Order of two Bloch levels at M in a hexagonal lattice with space group P6₃/mmc

A particle in the infinite continuum has H = −∇² + V, with

V = C₁ − 0.6 C₂
C₁ = [sin x − sin y − sin(x − y)] sin z
C₂ = cos 2x + cos 2y + cos(2x − 2y)

The coordinates are the phases bᵢ·r of the cell's reciprocal basis, so ∇² = ∂x² + ∂x∂y + ∂y² + 1.5∂z², with energies in units of ħ²b₁²/2m. Reciprocal vectors G = (h, j, l) have integer entries, and |G|² = h² + hj + j² + 1.5l².

At Bloch vector k = (1/2, 0, 0), sector A is even under (x, y, z) → (x, y, −z + π) and (x, x − y, z), and odd under (−x, −x + y, z + π). Sector B is even under (−x, −x + y, z + π), (x, y, −z + π) and (−x, −y, −z). Bound their lowest levels, E_A and E_B, and Δ = E_B − E_A.

Bounds are rounded outwards (lower ones down, upper ones up). Percentages and bounds on Δ come from the printed numbers.

Term by term V ≥ −(1×3 + 0.6×3) = −4.8, and subdividing the cell proves V ≥ v = −2.37.

Sector A has symmetrized waves of kinetic energy 0.25, 1.75, 1.75, …, of which 15 are needed.

function | kinetic energy t | mean square
f₁ = sin(x/2) | 0.25 | 1/2
f₂ = sin(3x/2 − y) + sin(x/2 + y) | 1.75 | 1
f₃ = cos(x/2) sin z | 1.75 | 1/4
f₄ = sin(3x/2) | 2.25 | 1/2
f₅ = cos(x/2 − y) sin z | 2.25 | 1/4
f₆ = cos(3x/2 − y) sin z + cos(x/2 + y) sin z | 3.25 | 1/2
f₇ = sin(3x/2 − 2y) − sin(x/2 − 2y) | 3.25 | 1
f₈ = cos(3x/2) sin z | 3.75 | 1/4
f₉ = sin(5x/2 − 2y) + sin(x/2 + 2y) | 5.25 | 1
f₁₀ = sin(5x/2) | 6.25 | 1/2
f₁₁ = cos(5x/2 − y) sin z + cos(3x/2 + y) sin z | 6.25 | 1/2
f₁₂ = sin(x/2) cos 2z | 6.25 | 1/4
f₁₃ = sin(3x/2 − y) cos 2z + sin(x/2 + y) cos 2z | 7.75 | 1/2
f₁₄ = cos(5x/2 − 3y) sin z + cos(x/2 − 3y) sin z | 9.25 | 1/2
f₁₅ = sin(3x/2 − 2y) cos 2z − sin(x/2 − 2y) cos 2z | 9.25 | 1/2

C₁f₁ = (1/2) f₃ − f₅ + (1/2) f₆ − (1/2) f₈
C₂f₁ = −(1/2) f₄ − (1/2) f₇ + (1/2) f₉ + (1/2) f₁₀
Vf₁ = 0.5 f₃ + 0.3 f₄ − f₅ + 0.5 f₆ + 0.3 f₇ − 0.5 f₈ − 0.3 f₉ − 0.3 f₁₀
C₁f₅ = −(1/2) f₁ + (1/4) f₂ − (1/4) f₇ + (1/2) f₁₂ − (1/4) f₁₃ + (1/4) f₁₅
C₂f₅ = (1/2) f₆ + (1/2) f₁₁ + (1/2) f₁₄
Vf₅ = −0.5 f₁ + 0.25 f₂ − 0.3 f₆ − 0.25 f₇ − 0.3 f₁₁ + 0.5 f₁₂ − 0.25 f₁₃ − 0.3 f₁₄ + 0.25 f₁₅

So f₁ has energy θ = 0.25, and squared couplings (after normalization) w₃ = 0.5²/2 = 0.125, w₄ = 0.3² = 0.09, w₅ = 1²/2 = 0.5, w₆ = 0.5² = 0.25, w₇ = 0.3²×2 = 0.18, w₈ = 0.5²/2 = 0.125, w₉ = 0.3²×2 = 0.18 and w₁₀ = 0.3² = 0.09. Orthogonal to f₁ and f₅, H ≥ t + v ≥ 1.75 − 2.37 = −0.62. So E = −0.87 is a lower bound if the Schur complement of H − E on f₁ and f₅ is nonnegative. Each other function lowers that by at most the product of its couplings over t + v − E, which leaves 1/2 × [[a, b], [b, c]], with
a = 1.12 − 0.125/0.25 − 0.09/0.75 − 0.43/1.75 − 0.125/2.25 − 0.18/3.75 − 0.09/4.75 ≥ 0.131
c = 1.56 − 0.125/0.25 − 0.215/1.75 − 0.215/4.75 − 0.0625/6.25 − 0.1525/7.75 ≥ 0.862
|b| = |−0.5 + 0.3/1.75| ≤ 0.329
As a > 0 and ac ≥ b², E_A ≥ −0.87. From above, f₁ + u f₅ has energy (0.25 − u + 1.125 u²)/(1 + 0.5 u²), and u = 0.45 gives E_A ≤ 0.03.

Sector B starts at t = 0.25, 0.75, 1.75, …, of which 17 are needed.

function | t | mean square
g₁ = cos(x/2) | 0.25 | 1/2
g₂ = cos(x/2 − y) | 0.75 | 1/2
g₃ = cos(3x/2 − y) + cos(x/2 + y) | 1.75 | 1
g₄ = sin(x/2) sin z | 1.75 | 1/4
g₅ = cos(3x/2) | 2.25 | 1/2
g₆ = sin(3x/2 − y) sin z + sin(x/2 + y) sin z | 3.25 | 1/2
g₇ = cos(3x/2 − 2y) + cos(x/2 − 2y) | 3.25 | 1
g₈ = sin(3x/2) sin z | 3.75 | 1/4
g₉ = sin(3x/2 − 2y) sin z − sin(x/2 − 2y) sin z | 4.75 | 1/2
g₁₀ = cos(5x/2 − 2y) + cos(x/2 + 2y) | 5.25 | 1
g₁₁ = cos(5x/2) | 6.25 | 1/2
g₁₂ = cos(x/2) cos 2z | 6.25 | 1/4
g₁₃ = sin(5x/2 − 2y) sin z + sin(x/2 + 2y) sin z | 6.75 | 1/2
g₁₄ = cos(x/2 − y) cos 2z | 6.75 | 1/4
g₁₅ = sin(5x/2) sin z | 7.75 | 1/4
g₁₆ = cos(3x/2 − y) cos 2z + cos(x/2 + y) cos 2z | 7.75 | 1/2
g₁₇ = cos(3x/2) cos 2z | 8.25 | 1/4

C₁g₁ = (1/2) g₄ − (1/2) g₆ + (1/2) g₈
C₂g₁ = (1/2) g₅ + (1/2) g₇ + (1/2) g₁₀ + (1/2) g₁₁
Vg₁ = 0.5 g₄ − 0.3 g₅ − 0.5 g₆ − 0.3 g₇ + 0.5 g₈ − 0.3 g₁₀ − 0.3 g₁₁
C₁g₄ = (1/4) g₁ − (1/2) g₂ + (1/4) g₃ − (1/4) g₅ − (1/4) g₁₂ + (1/2) g₁₄ − (1/4) g₁₆ + (1/4) g₁₇
C₂g₄ = −(1/2) g₈ − (1/2) g₉ + (1/2) g₁₃ + (1/2) g₁₅
Vg₄ = 0.25 g₁ − 0.5 g₂ + 0.25 g₃ − 0.25 g₅ + 0.3 g₈ + 0.3 g₉ − 0.25 g₁₂ − 0.3 g₁₃ + 0.5 g₁₄ − 0.3 g₁₅ − 0.25 g₁₆ + 0.25 g₁₇

Here θ = 0.25, and w₄ = 0.5²/2 = 0.125, w₅ = 0.3² = 0.09, w₆ = 0.5² = 0.25, w₇ = 0.3²×2 = 0.18, w₈ = 0.5²/2 = 0.125, w₁₀ = 0.3²×2 = 0.18 and w₁₁ = 0.3² = 0.09. Keeping g₁ and g₄, with E = −1.79 below 0.75 − 2.37:
a = 2.04 − 0.09/1.67 − 0.43/2.67 − 0.125/3.17 − 0.18/4.67 − 0.09/5.67 ≥ 1.731
c = 1.77 − 0.25/0.17 − 0.125/1.17 − 0.0625/1.67 − 0.045/3.17 − 0.09/4.17 − 0.03125/5.67 − 0.215/6.17 − 0.1075/7.17 − 0.03125/7.67 ≥ 0.059
|b| = |0.25 − 0.075/1.67 − 0.075/3.17| ≤ 0.182
As a > 0 and ac ≥ b², E_B ≥ −1.79. From above, g₁ + u g₄ has energy (0.25 + 0.5 u + 0.875 u²)/(1 + 0.5 u²), and u = −0.32 gives E_B ≤ 0.18.

So far −1.82 ≤ Δ ≤ 1.05, which leaves the order open. Now let P project on a sector's n functions of least kinetic energy, listed above or not. Ritz's upper bound ignores the rest. Schur's lower bound keeps the couplings to them, but lowers V to −2.37 among them. Aronszajn's lowers W = V + 2.37 ≥ 0 to WP(PWP)⁻¹PW, and also bounds the second level, which Temple's inequality needs.

sector | n | Ritz (upper) | Schur | Aronszajn | Temple | (upper − best lower)/splitting | time
A | 1 | 0.25 | −1.04 | −0.81 | no bound | 977% | 5 ms
A | 3 | 0.17 | −0.96 | −0.69 | no bound | 792% | 5 ms
A | 7 | −0.15 | −0.32 | −0.30 | −0.60 | 138% | 5 ms
A | 18 | −0.2385 | −0.2491 | −0.2484 | −0.3004 | 9.1% | 7 ms
A | 42 | −0.24631 | −0.24648 | −0.24647 | −0.24822 | 0.15% | 10 ms
A | 93 | −0.24644952 | −0.24645017 | −0.24645016 | −0.24646344 | 0.00059% | 21 ms
B | 1 | 0.25 | −1.63 | −1.63 | no bound | 1732% | 5 ms
B | 4 | 0.11 | −0.51 | −0.39 | no bound | 461% | 5 ms
B | 10 | −0.080 | −0.169 | −0.161 | −1.156 | 75% | 5 ms
B | 24 | −0.1351 | −0.1386 | −0.1385 | −0.2182 | 3.1% | 7 ms
B | 57 | −0.137878 | −0.137910 | −0.137910 | −0.139350 | 0.029% | 12 ms
B | 129 | −0.13790657 | −0.13790661 | −0.13790661 | −0.13790932 | 3.7×10⁻⁵% | 36 ms

Hence 0.10854291 ≤ Δ ≤ 0.10854359, and A is lower. Among all the levels at this k (uncertified), E_A is band 1 and E_B is band 2.

First-order perturbation theory gives Δ = 0, missing the splitting. Second order gives 0.25 − 0.125/1.5 − 0.59/2 − 0.43/3 − 0.125/3.5 − 0.18/5 − 0.09/6 ≈ −0.3584 for A, which is provably too low, by about 103% of |Δ|. For B it gives 0.25 − 0.125/1.5 − 0.09/2 − 0.43/3 − 0.125/3.5 − 0.18/5 − 0.09/6 ≈ −0.1084, which is provably too high, by about 27% of |Δ|.

Against E_A ≈ −0.2465, at n = 7 the Ritz value, −0.1568, is 0.0897 too high and the Schur bound, −0.3154, is 0.0689 too low. The omitted part of the state has mean kinetic energy 5.2 and mean potential −0.4 (uncertified), where the bound assumes −2.37. Giving every omitted function the least of their kinetic energies, 3.75, makes the Schur bound −0.4319, which multiplies its error by 2.7. Using the floor −4.8 instead makes the Schur bound −1.2577, which multiplies its error by 15.